Rotating before bounding: the Majorana–Hubbard model on a graph of six sites and seven bonds

The γᵢ are Hermitian, with γᵢγⱼ + γⱼγᵢ = 2δᵢⱼ, and act on 8 states, of both fermion parities. A string is a Hermitian product such as iγ₁γ₂, and squares to 1. Enclose the lowest eigenvalue E₀ of
  (a) H = 3iγ₁γ₂ + iγ₁γ₃ + iγ₂γ₄ + 2iγ₃γ₄ + 2iγ₃γ₅ + 2iγ₄γ₅ + 3iγ₅γ₆ + 3γ₁γ₂γ₃γ₄
  (b) H = −iγ₁γ₂ − iγ₁γ₃ − iγ₂γ₄ − iγ₃γ₄ − iγ₃γ₅ − iγ₄γ₅ − iγ₅γ₆ − γ₁γ₂γ₃γ₄

Bounds, including intermediate ones, are rounded outwards (lower ones down, upper ones up). Percentages come from the rounded numbers as printed.

(a) A sum Σ aP of mutually anticommuting strings squares to Σ a², so it is at least −√(Σ a²). Splitting the terms into such groups,
  3iγ₁γ₂ + iγ₁γ₃ ≥ −√(9 + 1) = −√10
  iγ₂γ₄ + 2iγ₃γ₄ ≥ −√(1 + 4) = −√5
  2iγ₃γ₅ + 2iγ₄γ₅ + 3iγ₅γ₆ ≥ −√(4 + 4 + 9) = −√17
  3γ₁γ₂γ₃γ₄ ≥ −3
and E₀ ≥ −3 − √5 − √10 − √17 ≥ −12.5215.

A unitary U = exp(iθG/2) keeps the spectrum but changes this bound, so G and θ can be chosen to improve it. A string P that anticommutes with G becomes U†PU = cP + i·sPG, where c = cos θ and s = sin θ. G = γ₁γ₂γ₃γ₅ with c = 0.6, s = −0.8 sends
  iγ₂γ₄ → (3i/5)γ₂γ₄ + 0.8γ₁γ₃γ₄γ₅, 2iγ₃γ₄ → (6i/5)γ₃γ₄ − 1.6γ₁γ₂γ₄γ₅, 2iγ₄γ₅ → (6i/5)γ₄γ₅ + 1.6γ₁γ₂γ₃γ₄, 3iγ₅γ₆ → (9i/5)γ₅γ₆ − 2.4γ₁γ₂γ₃γ₆, 3γ₁γ₂γ₃γ₄ → 1.8γ₁γ₂γ₃γ₄ − (12i/5)γ₄γ₅
and gives H′ = 3iγ₁γ₂ + iγ₁γ₃ + (3i/5)γ₂γ₄ + 0.8γ₁γ₃γ₄γ₅ + (6i/5)γ₃γ₄ − 1.6γ₁γ₂γ₄γ₅ + 2iγ₃γ₅ − (6i/5)γ₄γ₅ + 3.4γ₁γ₂γ₃γ₄ + (9i/5)γ₅γ₆ − 2.4γ₁γ₂γ₃γ₆.
G = iγ₂γ₃ with c = 0.6, s = −0.8 sends
  3iγ₁γ₂ → (9i/5)γ₁γ₂ + (12i/5)γ₁γ₃, iγ₁γ₃ → (3i/5)γ₁γ₃ − (4i/5)γ₁γ₂, (3i/5)γ₂γ₄ → (9i/25)γ₂γ₄ + (12i/25)γ₃γ₄, 0.8γ₁γ₃γ₄γ₅ → 0.48γ₁γ₃γ₄γ₅ − 0.64γ₁γ₂γ₄γ₅, (6i/5)γ₃γ₄ → (18i/25)γ₃γ₄ − (24i/25)γ₂γ₄, −1.6γ₁γ₂γ₄γ₅ → −0.96γ₁γ₂γ₄γ₅ − 1.28γ₁γ₃γ₄γ₅, 2iγ₃γ₅ → (6i/5)γ₃γ₅ − (8i/5)γ₂γ₅
and gives H″ = iγ₁γ₂ + 3iγ₁γ₃ − (3i/5)γ₂γ₄ + (6i/5)γ₃γ₄ − 0.8γ₁γ₃γ₄γ₅ − 1.6γ₁γ₂γ₄γ₅ + (6i/5)γ₃γ₅ − (8i/5)γ₂γ₅ − (6i/5)γ₄γ₅ + 3.4γ₁γ₂γ₃γ₄ + (9i/5)γ₅γ₆ − 2.4γ₁γ₂γ₃γ₆.

Grouping again,
  iγ₁γ₂ − (3i/5)γ₂γ₄ − 0.8γ₁γ₃γ₄γ₅ ≥ −1.415
  3iγ₁γ₃ + (6i/5)γ₃γ₄ − 1.6γ₁γ₂γ₄γ₅ ≥ −3.606
  3.4γ₁γ₂γ₃γ₄ − (8i/5)γ₂γ₅ + (6i/5)γ₃γ₅ − 2.4γ₁γ₂γ₃γ₆ ≥ −4.618
  −(6i/5)γ₄γ₅ + (9i/5)γ₅γ₆ ≥ −2.164
so E₀ ≥ −11.803.

For an upper bound, use the original H and start from the state with iγ₁γ₂ = iγ₃γ₄ = iγ₅γ₆ = −1. Apply U in turn for
  G = iγ₃γ₆, c₁ = 24/25, s₁ = 7/25
  G = iγ₄γ₆, c₂ = 24/25, s₂ = 7/25
Only products of the fixed strings have nonzero means in the starting state, so ⟨iγ₁γ₂⟩ = −1, ⟨iγ₁γ₃⟩ = ⟨iγ₂γ₄⟩ = 0, ⟨iγ₃γ₄⟩ = ⟨iγ₅γ₆⟩ = ⟨γ₁γ₂γ₃γ₄⟩ = −c₁c₂ = −576/625, ⟨iγ₃γ₅⟩ = −s₁ = −7/25, ⟨iγ₄γ₅⟩ = −c₁s₂ = −168/625. This gives ⟨H⟩ = 3·(−1) + 2·(−576/625) + 2·(−7/25) + 2·(−168/625) + 3·(−576/625) + 3·(−576/625) = −11.4704.

Hence −11.803 ≤ E₀ ≤ −11.4704, a gap of 2.9% of the trial energy's depth below the spectrum's mean (at 0). Numerically (uncertified) E₀ ≈ −11.4918, so the lower bound has 94% of the slack.

(b) Grouping the terms,
  −iγ₁γ₂ − iγ₁γ₃ ≥ −√(1 + 1) = −√2
  −iγ₂γ₄ − iγ₃γ₄ ≥ −√(1 + 1) = −√2
  −iγ₃γ₅ − iγ₄γ₅ − iγ₅γ₆ ≥ −√(1 + 1 + 1) = −√3
  −γ₁γ₂γ₃γ₄ ≥ −1
and E₀ ≥ −1 − 2√2 − √3 ≥ −5.5605.

G = iγ₂γ₃ with c = 0.6, s = 0.8 sends
  −iγ₁γ₂ → −(3i/5)γ₁γ₂ + (4i/5)γ₁γ₃, −iγ₁γ₃ → −(3i/5)γ₁γ₃ − (4i/5)γ₁γ₂, −iγ₂γ₄ → −(3i/5)γ₂γ₄ + (4i/5)γ₃γ₄, −iγ₃γ₄ → −(3i/5)γ₃γ₄ − (4i/5)γ₂γ₄, −iγ₃γ₅ → −(3i/5)γ₃γ₅ − (4i/5)γ₂γ₅
and gives H′ = −(7i/5)γ₁γ₂ + (i/5)γ₁γ₃ − (7i/5)γ₂γ₄ + (i/5)γ₃γ₄ − (3i/5)γ₃γ₅ − (4i/5)γ₂γ₅ − iγ₄γ₅ − iγ₅γ₆ − γ₁γ₂γ₃γ₄.
G = γ₁γ₂γ₃γ₅ with c = 0.6, s = −0.8 sends
  −(7i/5)γ₂γ₄ → −(21i/25)γ₂γ₄ − 1.12γ₁γ₃γ₄γ₅, (i/5)γ₃γ₄ → (3i/25)γ₃γ₄ − 0.16γ₁γ₂γ₄γ₅, −iγ₄γ₅ → −(3i/5)γ₄γ₅ − 0.8γ₁γ₂γ₃γ₄, −iγ₅γ₆ → −(3i/5)γ₅γ₆ + 0.8γ₁γ₂γ₃γ₆, −γ₁γ₂γ₃γ₄ → −0.6γ₁γ₂γ₃γ₄ + (4i/5)γ₄γ₅
and gives H″ = −(7i/5)γ₁γ₂ + (i/5)γ₁γ₃ − (21i/25)γ₂γ₄ − 1.12γ₁γ₃γ₄γ₅ + (3i/25)γ₃γ₄ − 0.16γ₁γ₂γ₄γ₅ − (3i/5)γ₃γ₅ − (4i/5)γ₂γ₅ + (i/5)γ₄γ₅ − 1.4γ₁γ₂γ₃γ₄ − (3i/5)γ₅γ₆ + 0.8γ₁γ₂γ₃γ₆.

Grouping again,
  −(7i/5)γ₁γ₂ − (21i/25)γ₂γ₄ − (4i/5)γ₂γ₅ − 1.12γ₁γ₃γ₄γ₅ ≥ −2.136
  (i/5)γ₁γ₃ + (3i/25)γ₃γ₄ − 0.16γ₁γ₂γ₄γ₅ ≥ −0.283
  −1.4γ₁γ₂γ₃γ₄ − (3i/5)γ₃γ₅ + 0.8γ₁γ₂γ₃γ₆ ≥ −1.721
  (i/5)γ₄γ₅ − (3i/5)γ₅γ₆ ≥ −0.633
so E₀ ≥ −4.773.

For an upper bound, use the original H and start from the state with iγ₁γ₃ = iγ₂γ₄ = iγ₅γ₆ = 1. Apply U in turn for
  G = iγ₂γ₅, c₁ = 24/25, s₁ = −7/25
  G = iγ₁γ₅, c₂ = 24/25, s₂ = −7/25
Then ⟨iγ₁γ₂⟩ = ⟨iγ₃γ₄⟩ = 0, ⟨iγ₁γ₃⟩ = c₂ = 24/25, ⟨iγ₂γ₄⟩ = c₁ = 24/25, ⟨iγ₃γ₅⟩ = −s₂ = 7/25, ⟨iγ₄γ₅⟩ = −s₁c₂ = 168/625, ⟨iγ₅γ₆⟩ = ⟨γ₁γ₂γ₃γ₄⟩ = c₁c₂ = 576/625. This gives ⟨H⟩ = −24/25 − 24/25 − 7/25 − 168/625 − 576/625 − 576/625 = −4.312.

Hence −4.773 ≤ E₀ ≤ −4.312, a gap of 11% of the trial energy's depth below the spectrum's mean (at 0). Numerically E₀ ≈ −4.3525, so the lower bound has 91% of the slack.